Lower bounds from spin-reflection positivity for a C₁₂H₁₀ hydrocarbon with two squares in the Pariser–Parr–Pople model

The molecule is C₁₂H₁₀, with the SMILES C=CC(=C)C=C1C2=C(C=C2)C1=C. Its 12 carbons, numbered in that order, have one π orbital each, and the 13 bonds are 1–2–3–4, 5–6–7–8–9–10, 11–12, 3–5, 6–11, 7–10 and 8–11. The Hamiltonian is H = −t Σ hᵢⱼ + U Σ nᵢ↑nᵢ↓ + Σ Vᵢⱼ(nᵢ − 1)(nⱼ − 1), where hᵢⱼ = Σσ (c†ᵢσ cⱼσ + h.c.) hops along a bond. Here t = 2.4 eV and U = 11.26 eV. The geometry is idealized as flat, with bonds of 1.4 Å, regular rings, radial bonds from the rings and 120° angles in the chains; 1–2–3–5, 2–3–5–6 and 3–5–6–11 are trans. The last sum has each pair of atoms once. At r Å apart, Vᵢⱼ is Ohno's form U/√(1 + (Ur/14.4)²) rounded to 0.01 eV, which at the shortest distances gives 7.59 eV at 1.40 Å, 6.11 eV at 1.98 Å and 5.25 eV at 2.425 Å.

E(M) is the lowest energy of this finite lattice model with 12 π electrons and Sᶻ = M, that is, with total spin at least M. We certify these energies and the spin gap.

Bounds are rounded outwards (lower ones down, upper ones up), unless marked ≈. Differences and percentages come from the printed numbers.

Atoms 1, 3, 6, 8, 10 and 12 form one sublattice, against six in the other, and we start from half the difference, M = 0. Exchange particles and holes for the down spins, with a sign on one sublattice. A state becomes a 924×924 matrix W, indexed by the occupations a of six up electrons and b of six down holes. H acts as L(W) = TW + WT + D∘W, where T is the spinless hopping, ∘ multiplies entries, and D(a, b) = ½Σᵢⱼ Vᵢⱼ(aᵢ − bᵢ)(aⱼ − bⱼ) with Vᵢᵢ = 11.26 eV. Moving one electron from atom 1 to 2 costs D = 11.26 − 7.59 = 3.67 eV. The matrix V has no eigenvalue below 1.59 eV, so the cross term −a·Vb is minus a Gram matrix.

Replacing a Hermitian W by |W| can't raise that term and changes no other, so some lowest state has W₀ ⪰ 0 (Lieb). If W ≻ 0 and L(W) ⪰ eW, then E(0) tr(W₀W) = tr(W₀L(W)) ≥ e tr(W₀W). This matrix form of Barta's bound needs only 924×924 factorizations for 853,776 amplitudes. The Hückel levels are ±6.126, ±4.540, ±3.133, ±2.206, ±1.435 and 0 (twice) eV. W = 1 has L(W) = 2T, so the lowest six give e ≈ 2×(−17.440) = −34.880 eV. The best determinant found gives −23.52857 eV and a converged Lanczos vector −25.05444 eV. Errors below are measured from the latter, as shares of the correlation energy between the two, 1.52587 eV.

The matrix exp(−βT) is a projected spin-density-wave state, and multiplying its entries by exp(−gD), a Jastrow factor, keeps it positive (β and g are in 1/eV). With tr W² = 1 and δ = 10⁻⁷ added to the diagonal, the largest e and the Rayleigh quotient bracket E(0) (a dash is below −100):

β | g = 0 | g = 0.02 | g = 0.05 | g = 0.07 | g = 0.1
0.3 | [−41, −22.9] | [−28.2, −22.6] | [−27.0, −22.0] | [−27.3, −21.5] | [−27.9, −20.6]
0.5 | [–, −23.7] | [−74, −24.11] | [−28.7, −24.24] | [−26.2, −24.12] | [−26.9, −23.6]
0.7 | [–, −23.5] | [–, −24.11] | [−43, −24.60] | [−29.0, −24.69] | [−27.1, −24.53]
1.5 | [–, −22.6] | [–, −23.5] | [−72, −24.39] | [−51, −24.70] | [−39, −24.83]
3 | [–, −22.4] | [–, −23.3] | [−91, −24.23] | [−79, −24.58] | [−69, −24.76]
10 | [–, −22.3] | [–, −23.2] | [–, −24.21] | [–, −24.56] | [–, −24.75]

The best lower bound here, at β = 0.5 and g = 0.07, errs by 75%, and the best upper bound, at β = 1.5 and g = 0.1, by 15%. The latter state's own lower bound is worse than that of W = 1. Lanczos vectors grown from W = 1 needn't be positive, so δ is tuned for their lower bounds.

steps | least eigenvalue of W | δ | E(0) ≥ | error | E(0) ≤ | error
4 | −0.03 | 0.1 | −30.05 | 327% | −20.383 | 306%
8 | −0.009 | 0.1 | −26.87 | 119% | −24.473 | 38%
12 | −0.009 | 0.1 | −28.54 | 228% | −24.987 | 4.4%
16 | −0.001 | 0.01 | −27.80 | 180% | −25.0471 | 0.48%
24 | −10⁻⁴ | 0.001 | −26.17 | 73% | −25.05430 | 0.0092%
32 | −2×10⁻⁵ | 10⁻⁴ | −25.108 | 3.5% | −25.05443 | 0.00066%

After 113 Lanczos steps, W's eigenvalues begin 0.672, 0.602, 0.165, 0.157 and 0.131, and 12 of the 924 are below 10⁻⁷. With δ = 10⁻⁹ it proves −25.05445 ≤ E(0) ≤ −25.05444 eV, in 15 s. Other sectors go the same way.

M | size of W | free electrons | E(M) ≥ | E(M) ≤ | E(M) − E(M − 1)
0 | 924 | −34.880 | −25.0545 | −25.0544 | –
1 | 792 | −34.880 | −24.7977 | −24.7976 | [0.2567, 0.2569]
2 | 495 | −32.010 | −22.6197 | −22.6196 | [2.1779, 2.1781]
3 | 220 | −27.598 | −19.6400 | −19.6399 | [2.9796, 2.9798]
4 | 66 | −21.332 | −15.1685 | −15.1683 | [4.4714, 4.4717]
5 | 12 | −12.252 | −8.7504 | −8.7503 | [6.4179, 6.4182]
6 | 1 | 0.000 | 0.0000 | 0.0000 | [8.7503, 8.7504]

So the ground state is a singlet, and the lowest state of higher spin is 0.2567 to 0.2569 eV above it, against 0.000 eV for free electrons.